Temple's bound for an excited level of Be₂H₅¹²⁺ as a piece of the triangular lattice

Nuclei 1–7, of charges 4, 1, 1, 1, 1, 1, 4, are fixed in the xy plane at (0,3), (1,0), (1,2), (2,1), (3,0), (3,2) and (4,3), with x in units of 0.3 and y in units of 0.3√3. An electron in ℝ³, at distances r₁, …, r₇ from them, has H = −½Δ − 4/r₁ − 1/r₂ − … − 1/r₆ − 4/r₇ in atomic units. We enclose the lowest level E that transforms like z under C₂v, about the centroid, from a trial function's mean ⟨H⟩ and variance σ².

Bounds are rounded outwards (lower ones down, upper ones up), and gaps come from the printed numbers. Each basis's ⟨H⟩ and Eckart's numerator are rounded up, and ρ and Eckart's denominator down.

The point group C₂v makes the sites within {1,7}, {2,5} and {3,6} equivalent. The distances, which the sums use unrounded, are
site | to 1 | to 2 | to 3 | to 4 | to 5 | to 6 | to 7 | others' charge/distance, summed
1 | 0 | 1.59 | 0.6 | 1.2 | 1.8 | 1.04 | 1.2 | 7.98
2 | 1.59 | 0 | 1.04 | 0.6 | 0.6 | 1.2 | 1.8 | 9.87
3 | 0.6 | 1.04 | 0 | 0.6 | 1.2 | 0.6 | 1.04 | 15.6
4 | 1.2 | 0.6 | 0.6 | 0 | 0.6 | 0.6 | 1.2 | 13.3

All trial functions below have E's symmetry. If ρ is at most the next level of that symmetry, then ⟨(H−E)(H−ρ)⟩ ≥ 0, so E ≥ ⟨H⟩ − σ²/(ρ − ⟨H⟩) once ⟨H⟩ < ρ. Birman–Schwinger with N Sturmian shells on each of the 7 sites and a bounded tail certifies these floors under the first three such levels:
N | lowest | second | third | time
2 | −12.9 | −10.9 | −10.2 | 20 ms
4 | −9.79 | −7.25 | −5.86 | 10 ms
6 | −9.61 | −7.00 | −5.57 | 30 ms
8 | −9.59 | −6.97 | −5.55 | 80 ms
12 | −9.58 | −6.96 | −5.54 | 1.1 s
13 | −9.579 | −6.956 | −5.534 | 2.2 s
So take ρ = −6.96.

Now give each site Gaussians with exponents 0.08×2.5ʲ, j = 0–16 for p, 0–7 for d and 2–5 for f, and keep their combinations of that symmetry; the interval integrals take 13 s. Temple uses the Ritz vector, and Lehmann's bound is Temple's maximized over the basis, which grows in j or in angular momentum, whichever gives the smaller σ². The split is the percentage of σ² within 0.04 of a site, from 0.04 to 0.4, and beyond 0.4 (uncertified).
basis | size | ⟨H⟩ | σ² ≤ | split | Temple | Lehmann | its gap/(−E)
p, j≤4 | 20 | −9.462 | 1.55 | <1/53/47 | −10.09 | −9.80 | 3.5%
p, j≤6 | 28 | −9.484 | 0.791 | 2/26/72 | −9.80 | −9.68 | 2.0%
pd, j≤6 | 77 | −9.5723 | 0.170 | 8/50/42 | −9.638 | −9.601 | 0.30%
pd, j≤8 | 92 | −9.5725 | 0.0879 | 5/16/79 | −9.607 | −9.588 | 0.16%
pdf, j≤8 | 136 | −9.57668 | 0.0115 | 45/23/32 | −9.5811 | −9.5800 | 0.035%
pdf, j≤11 | 148 | −9.57668 | 0.00440 | 3/12/85 | −9.5784 | −9.5780 | 0.014%
pdf, j≤16 | 168 | −9.57668 | 0.00427 | <1/12/88 | −9.5784 | −9.5780 | 0.014%
In the last row Temple's bound is 0.00427/2.62 ≈ 0.0016 under ⟨H⟩, and beats the Sturmian floor −9.579.

Raising the top exponent from 122 to 1907 divides σ² by 2.6 and lifts Temple's bound by 0.0027, while the unrounded ⟨H⟩ moves by 4×10⁻⁶. In the row pd, j≤8, Lehmann's vector cuts Temple's error, measured from −9.57668, 2.7-fold although only 72% of it is the wanted state; 28% is the last row's second Ritz state, at −6.95.

Leaving out some of the 168 functions moves the two unrounded bounds as follows:
left out | ⟨H⟩ rises by | Lehmann falls by
j>8 | 3.5×10⁻⁶ | 0.0020
exponents up to 0.2 | 7.5×10⁻⁶ | 3.9×10⁻⁵
d | 0.0041 | 0.035
f | 0.0041 | 0.0078
those on {1,7} | 0.018 | 0.048
those on {2,5} | 2.7×10⁻⁵ | 0.00065
those on {3,6} | 0.0022 | 0.029
those on {4} | 0.00014 | 0.0023

The second level's floor from N = 2, −10.9, is under E itself and can't serve as ρ. With ρ = −7.25 from N = 4, Temple's last gap would be 0.0018 in place of 0.0016. Lehmann's method with two levels under ρ = −5.54 gives E ≥ −9.5776. Its floor for the second level of this symmetry is no better than the Sturmian one, which, with the second Ritz value, puts that level in [−6.9560, −6.9545], which is [2.6206, 2.6231] above E. By Eckart's inequality, at most (⟨H⟩ − E)/(ρ − E) ≤ 0.00092/2.61 ≤ 0.00036 of the last Ritz vector's squared norm lies outside the true state. Altogether −9.5776 ≤ E ≤ −9.57668.